Two-dimensional Be₂⁷⁺ at a bond length of 1, odd in x and z: a lower bound from the local energy, built term by term

An electron moves in the xz plane around two fixed nuclei on the z axis: A, of charge 4, at z = −0.5, and B, of charge 4, at z = 0.5. Its distances are a from A and b from B. E is the lowest level that is odd in x and z. In atomic units, without the constant Coulomb energy between A and B,
  H = −∇²/2 + V, with V = −4/a − 4/b.
A large variational calculation gives E ≈ −5.79228 (computed), and the continuum for this symmetry starts at 0. The task is to prove a lower bound without a basis set.

Use the elliptic coordinates λ = a + b and μ = a − b, and let p = λ² − μ², so that λ ≥ 1, −1 ≤ μ ≤ 1 and V = −16λ/p. The lowest state is unique and has no nodes beyond those that its symmetry forces, so it is χ times a function of λ and μ that is even in μ, where χ = xz. As ∇²χ = 0, ∇²(χf) = χΔf, where Δf = ∇²f + 2∇χ·∇f/χ. Then
  |∇λ|² = 4(λ² − 1)/p, |∇μ|² = 4(1 − μ²)/p, ∇λ·∇μ = 0, Δλ = 20λ/p − 8/(λp), Δμ = 8/(μp) − 20μ/p.

The local energy of φ = χ exp(−S) is
  W = Hφ/φ = V + ΔS/2 − |∇S|²/2.
For any state ψ of this form, integration by parts gives ⟨ψ|H − W|ψ⟩ = ∫|∇ψ − ψ∇φ/φ|²/2 ≥ 0, so E ≥ inf W (Barta's inequality). Here S must be finite inside the region. It may have cusps, but no kink across a line, which would add a delta function to W. W is concave in the coefficients of S, so optimizing them is a convex problem with one constraint for each configuration, and only a few constraints are active. Adding a multiple of f to S changes W at the rate Δf/2 − ∇S·∇f. It can raise the best bound by at most its coefficient times the sum of these rates, weighted by the active constraints' Lagrange multipliers. Limits are for ε → 0⁺. Where W diverges, the constraint is that its leading coefficient is not negative, and the rates are those of that coefficient. The rates use the printed coefficients. Multipliers and optimized values are only computed. The multipliers add up to 1, apart from those where W diverges, and negligible ones are left out. “Proved” means that W ≥ the bound, with its denominators cleared, was verified rigorously for all configurations by Bernstein subdivision. Proved bounds are rounded down, and the gaps and their percentages come from the bounds and E as printed.

Start with S = αλ, for which
  W = −4α/(λp) − 2α²(λ² − 1)/p + 2(5α − 8)λ/p.
With α = 2.7, E ≥ −14.6 is proved, which leaves a gap of 8.8 to the computed E.
At the optimum, the active constraints are:
  (1) λ = 1/ε + 1, μ = 0 (far away, in the midplane): W → −2α², multiplier 1
  (2) λ = 1 + ε, μ = 1 (at B): εW → 3α − 8, multiplier 3.6

Each new term comes from a scan of simple ones, with constants sized from the variational wave function. Every candidate in turn is added, with all the coefficients roughly optimized, and one is picked by how much of the gap it closes, with a penalty for a long Δf. The other candidates shown are sampled afterwards, favouring those that gain, but leaving out any that beat it or nearly tie. Pairs of the candidates shown are tried too, though some may be skipped. A pair is kept only if it looks clearly better than those tried that include the term picked and have no tiny coefficient. The search also tries dropping a term that it added earlier, or changing any constant in it. These tries are reported only when they are adopted.

Round 1. About 35 candidates are tried for a term βf, including these:
  f = μ⁶, Δf = 24(7μ⁴ − 10μ⁶)/p.
  f = ln(1 + λ² − μ²), Δf = (16(λ² − μ² − λ⁴ + μ⁴)/(1 + λ² − μ²)² − 48(1 − λ² − μ²)/(1 + λ² − μ²))/p.
  f = ln(0.5 + λ), Δf = (−8/(λ(0.5 + λ)) + 20λ/(0.5 + λ) − 4(λ² − 1)/(0.5 + λ)²)/p.
  f = μ², Δf = 24(1 − 2μ²)/p.
  f = ln(1 + λ²), Δf = (24(2λ² − 1)/(1 + λ²) + 16(λ² − λ⁴)/(1 + λ²)²)/p.
  f = ln(10 + λ² − μ²), Δf = (16(λ² − μ² − λ⁴ + μ⁴)/(10 + λ² − μ²)² − 48(1 − λ² − μ²)/(10 + λ² − μ²))/p.
With all the coefficients optimized again:
  f | rates at (1), (2) | weighted sum | best β | bound
  μ⁶ | 0, −18 | −65 | −0.15 | −9.7
  ln(1 + λ² − μ²) | 0, 12 | 43 | 0.36 | −6.8
  ln(0.5 + λ) | 0, 2 | 7.2 | 1.5 | −7.8
  μ² | 0, −6 | −22 | −0.34 | −8.2
  ln(1 + λ²) | 0, 3 | 11 | 1.7 | −8.4
  ln(10 + λ² − μ²) | 0, 1.2 | 4.3 | 3.5 | −9.6
Keep ln(1 + λ² − μ²), so that S = αλ + β ln(1 + λ² − μ²).
With β = 0.4 and α = 1.66, E ≥ −6.8 is proved, which leaves a gap of 1.0.
At the optimum, the active constraints are:
  (1) λ = 2.1, μ = 1 (on the axis, 0.55 from B): multiplier 0.82
  (2) λ = 1, μ = 0.69 (between A and B, 0.16 from B): multiplier 0.18
Constraint (1) lies on μ = 1, where
  W = −4β/λ² + 4β/(λ²(λ² − 1)) − 4α/(λ(λ² − 1)) + 20β/(λ² − 1) + 2(5α − 8)λ/(λ² − 1) − 2(2β/λ + α)².

Round 2. About 30 candidates are tried for a term γf, including these:
  f = ln(1.2 − μ²), Δf = (24(2μ² − 1)/(1.2 − μ²) + 16(μ⁴ − μ²)/(1.2 − μ²)²)/p.
  f = ln(5 + λ²), Δf = (24(2λ² − 1)/(5 + λ²) + 16(λ² − λ⁴)/(5 + λ²)²)/p.
  f = ln(3 + λ² − μ²), Δf = (16(λ² − μ² − λ⁴ + μ⁴)/(3 + λ² − μ²)² − 48(1 − λ² − μ²)/(3 + λ² − μ²))/p.
  f = λ², Δf = 24(2λ² − 1)/p. It makes ε²W → −8γ² at λ = 1/ε + 1, μ = 0, so γ = 0.
  f = 1/λ, Δf = −12/(λp).
  f = μ²/λ, Δf = 12(2/λ − 5μ²/λ)/p.
With all the coefficients optimized again:
  f | rates at (1), (2) | weighted sum | best γ | bound
  ln(1.2 − μ²) | 18, −12 | 13 | 0.025 | −6.66
  ln(5 + λ²) | −1.1, 3.8 | −0.22 | −0.52 | −6.72
  ln(3 + λ² − μ²) | −1.37, 5.32 | −0.17 | no gain (meaning under about 1% of what is left to gain)
  1/λ | 1.0, −11 | −1.2 | −0.16 | −6.71
  μ²/λ | −0.66, −2.4 | −0.97 | −0.077 | −6.74
Keep ln(1.2 − μ²), so that S = αλ + β ln(1 + λ² − μ²) + γ ln(1.2 − μ²).
With γ = 0.02, β = 0.4 and α = 1.7, E ≥ −6.69 is proved, which leaves a gap of 0.90.
At the optimum, the active constraints are:
  (1) λ = 2.7, μ = 0.965 (0.87 from B): multiplier 0.72
  (2) λ = 1, μ = 0.64 (between A and B, 0.18 from B): multiplier 0.28
Constraint (2) lies on λ = 1, where
  W = 2(3α − 8)/(1 − μ²) + 4β/((1 − μ²)(2 − μ²)) + 20βμ²/((1 − μ²)(2 − μ²)) − 40γ/((1 − μ²)(6 − 5μ²)) + 100γμ²/((1 − μ²)(6 − 5μ²)) − 4β/(2 − μ²) − 8βμ²/(2 − μ²)² − 20γ/(6 − 5μ²) − 200γμ²/(6 − 5μ²)² − 2(2βμ/(2 − μ²) + 10γμ/(6 − 5μ²))².

Round 3. Try other constants in the term ln(1 + λ² − μ²), written as ln(k + λ² − μ²):
  k = 0.2: −6.43
  k = 0.5: −6.51
  k = 3: −7.26
  k = 5: −7.85
Keep k = 0.2, so that S = αλ + β ln(0.2 + λ² − μ²) + γ ln(1.2 − μ²).
With γ = 0.03, β = 0.2 and α = 1.78, E ≥ −6.45 is proved, which leaves a gap of 0.66.
At the optimum, the active constraints are:
  (1) λ = 2.49, μ = 0.95 (0.77 from B): multiplier 0.74
  (2) λ = 1, μ = 0.6 (between A and B, 0.20 from B): multiplier 0.26

Round 4. About 30 candidates are tried for a term δf, including these:
  f = ln(λ² + μ²), Δf = 16(1 + 2λ² + 2μ²)/(λ² + μ²)².
  f = 1/(2 + μ) + 1/(2 − μ), Δf = −32(12 − 23μ² + 2μ⁴)/((λ² − μ²)(μ² − 4)³).
  f = ln(0.5 + λ).
  f = 1/λ.
  f = μ⁶.
With all the coefficients optimized again:
  f | rates at (1), (2) | weighted sum | best δ | bound
  ln(λ² + μ²) | −3.0, 17 | 2.2 | 0.13 | −6.31
  1/(2 + μ) + 1/(2 − μ) | −0.71, 2.5 | 0.12 | 0.15 | −6.42
  ln(0.5 + λ) | −1.3, 6.3 | 0.68 | 0.69 | −6.23
  1/λ | 0.79, −9.4 | −1.9 | −0.20 | −6.20
  μ⁶ | −3.65, 8.88 | −0.39 | −0.069 | −6.42
Keep 1/λ, so that S = αλ + β ln(0.2 + λ² − μ²) + γ ln(1.2 − μ²) + δ/λ.
With δ = −0.2, γ = 0.1, β = 0.15 and α = 1.76, E ≥ −6.23 is proved, which leaves a gap of 0.44.
At the optimum, the active constraints are:
  (1) λ = 1.55, μ = 0.84 (0.36 from B): multiplier 0.78
  (2) λ = 10, μ = 0.9 (4.6 from B): multiplier 0.17
  (3) λ = 1, μ = 0.64 (between A and B, 0.18 from B): multiplier 0.05

Round 5. Try other constants in the term ln(1.2 − μ²), written as ln(1 + k − μ²):
  k = 0.03: −6.38
  k = 0.1: −6.28
  k = 0.5: −6.10
  k = 1: −6.03
Keep k = 1, so that S = αλ + β ln(0.2 + λ² − μ²) + γ ln(2 − μ²) + δ/λ.
With δ = −0.3, γ = 0.28, β = 0.12 and α = 1.73, E ≥ −6.04 is proved, which leaves a gap of 0.25.
At the optimum, the active constraints are:
  (1) λ = 1.51, μ = 0.79 (0.36 from B): multiplier 0.77
  (2) λ = 14, μ = 1 (on the axis, 6.5 from B): multiplier 0.2
  (3) λ = 1, μ = 0.6 (between A and B, 0.20 from B): multiplier 0.03

Round 6. About 30 candidates are tried for a term ηf, including these:
  f = λ/(2 + λ), Δf = (−8/(λ(2 + λ)) + 20λ/(2 + λ) + 4(4 − 7λ²)/(2 + λ)² + 8(λ³ − λ)/(2 + λ)³)/p.
  f = ln(0.5 + λ).
  f = μ⁶.
  f = μ².
  f = μ²/(2 + μ²), Δf = (24(1 − 2μ²)/(2 + μ²) + 8(10μ⁴ − 7μ²)/(2 + μ²)² + 32(μ⁴ − μ⁶)/(2 + μ²)³)/p.
  f = ln(3 − μ²), Δf = (24(2μ² − 1)/(3 − μ²) + 16(μ⁴ − μ²)/(3 − μ²)²)/p.
With all the coefficients optimized again:
  f | rates at (1), (2), (3) | weighted sum | best η | bound
  λ/(2 + λ) | 0.045, −0.051, 2.1 | 0.087 | 1.0 | −5.964
  ln(0.5 + λ) | 0.19, −0.44, 6.3 | 0.25 | 0.43 | −5.964
  μ⁶ | 2.9, −0.18, 9.0 | 2.5 | 0.056 | −5.914
  μ² | −1.2, −0.062, 7.1 | −0.72 | −0.22 | −5.902
  μ²/(2 + μ²) | −0.60, −0.014, 1.7 | −0.41 | −0.28 | −5.942
  ln(3 − μ²) | 0.30, 0.031, −3.1 | 0.14 | 1.0 | −5.927
Keep μ², so that S = αλ + β ln(0.2 + λ² − μ²) + γ ln(2 − μ²) + δ/λ + ημ².
With η = −0.22, δ = −0.42, γ = −0.005, β = 0.07 and α = 1.718, E ≥ −5.904 is proved, which leaves a gap of 0.11.
At the optimum, the active constraints are:
  (1) λ = 1.39, μ = 0.67 (0.36 from B): multiplier 0.63
  (2) λ = 1/ε + 1, μ = 0 (far away, in the midplane): W → −2α², multiplier 0.19
  (3) λ = 1.8, μ = 1 (on the axis, 0.40 from B): multiplier 0.18

Round 7. The term ln(2 − μ²) now adds little, as the others alone can reach −5.902.
Drop it, so that S = αλ + β ln(0.2 + λ² − μ²) + δ/λ + ημ².
With η = −0.214, δ = −0.41, β = 0.07 and α = 1.718, E ≥ −5.905 is proved, which leaves a gap of 0.11.
At the optimum, the active constraints are:
  (1) λ = 1.36, μ = 0.66 (0.35 from B): multiplier 0.52
  (2) λ = 1.7, μ = 0.9 (0.40 from B): multiplier 0.29
  (3) λ = 1/ε + 1, μ = 0 (far away, in the midplane): W → −2α², multiplier 0.19

Round 8. About 25 candidates are tried for a term γf, including these:
  f = ln(3 + λ² − μ²).
  f = μ⁶.
  f = ln(λ² + μ²).
  f = ln(0.5 + λ).
  f = μ⁴, Δf = 16(5μ² − 8μ⁴)/p.
With all the coefficients optimized again:
  f | rates at (1), (2), (3) | weighted sum | best γ | bound
  ln(3 + λ² − μ²) | 1.2, 0.46, 0 | 0.76 | 0.13 | −5.839
  μ⁶ | 4.7, −3.6, 0 | 1.4 | no gain
  ln(λ² + μ²) | 3.0, −1.6, 0 | 1.1 | 0.084 | −5.845
  ln(0.5 + λ) | 1.0, −0.42, 0 | 0.40 | 0.38 | −5.808
  μ⁴ | 4.4, −4.1, 0 | 1.1 | 0.0057 | −5.899
Keep ln(0.5 + λ), so that S = αλ + β ln(0.2 + λ² − μ²) + δ/λ + ημ² + γ ln(0.5 + λ).
With γ = 0.38, η = −0.241, δ = −0.3, β = −0.0015 and α = 1.663, E ≥ −5.809 is proved, which leaves a gap of 0.017.
At the optimum, the active constraints are:
  (1) λ = 2.27, μ = 0.72 (0.78 from B): multiplier 0.66
  (2) λ = 1.28, μ = 0.74 (0.27 from B): multiplier 0.34
  (3) λ = 1 + ε, μ = 1 (at B): εW → 3α + 60β + 2γ − 3δ − 6η − 8, multiplier 0.0079

Round 9. The term ln(0.2 + λ² − μ²) now adds little, as the others alone can reach −5.8090.
Drop it, so that S = αλ + δ/λ + ημ² + γ ln(0.5 + λ).
With γ = 0.4, η = −0.24, δ = −0.284 and α = 1.657, E ≥ −5.8096 is proved, which leaves a gap of 0.017.
At the optimum, the active constraints are:
  (1) λ = 2.26, μ = 0.74 (0.76 from B): multiplier 0.65
  (2) λ = 1.28, μ = 0.74 (0.27 from B): multiplier 0.35

Round 10. About 18 candidates are tried for a term βf, including these:
  f = μ⁴.
  f = μ⁶.
  f = 1/(2 + μ) + 1/(2 − μ).
  f = μ⁴/λ², Δf = 8(10μ²/λ² − μ⁴/λ⁴ − 18μ⁴/λ²)/p.
  f = ln(10 + λ² − μ²).
  f = ln(2 + μ) + ln(2 − μ), Δf = −8(12 − 25μ² + 4μ⁴)/((λ² − μ²)(μ² − 4)²).
  f = μ²/λ.
The rates are left out, because not all their weighted sums are reliable.
With all the coefficients optimized again:
  f | best β | bound
  μ⁴ | 0.0070 | −5.7965
  μ⁶ | 0.0032 | −5.8005
  1/(2 + μ) + 1/(2 − μ) | 0.062 | −5.7989
  μ⁴/λ² | 0.0058 | −5.8047
  ln(10 + λ² − μ²) | −0.095 | −5.8075
  ln(2 + μ) + ln(2 − μ) | −0.15 | −5.7981
  μ²/λ | no gain
Keep μ⁴, so that S = αλ + δ/λ + ημ² + γ ln(0.5 + λ) + βμ⁴.
With β = 0.007, γ = 0.38, η = −0.2482, δ = −0.293 and α = 1.6604, E ≥ −5.7967 is proved, which leaves a gap of 0.0044.

In all, S = 1.6604λ − 0.293/λ − 0.2482μ² + 0.38 ln(0.5 + λ) + 0.007μ⁴
gives E ≥ −5.7967. The gap is 0.050% of the first one, and 0.076% of the binding energy. Optimized, all the terms give −5.7965, and leaving out one that was added earlier would give:
  without 1/λ: −5.882
  without μ²: −6.14
  without ln(0.5 + λ): −5.917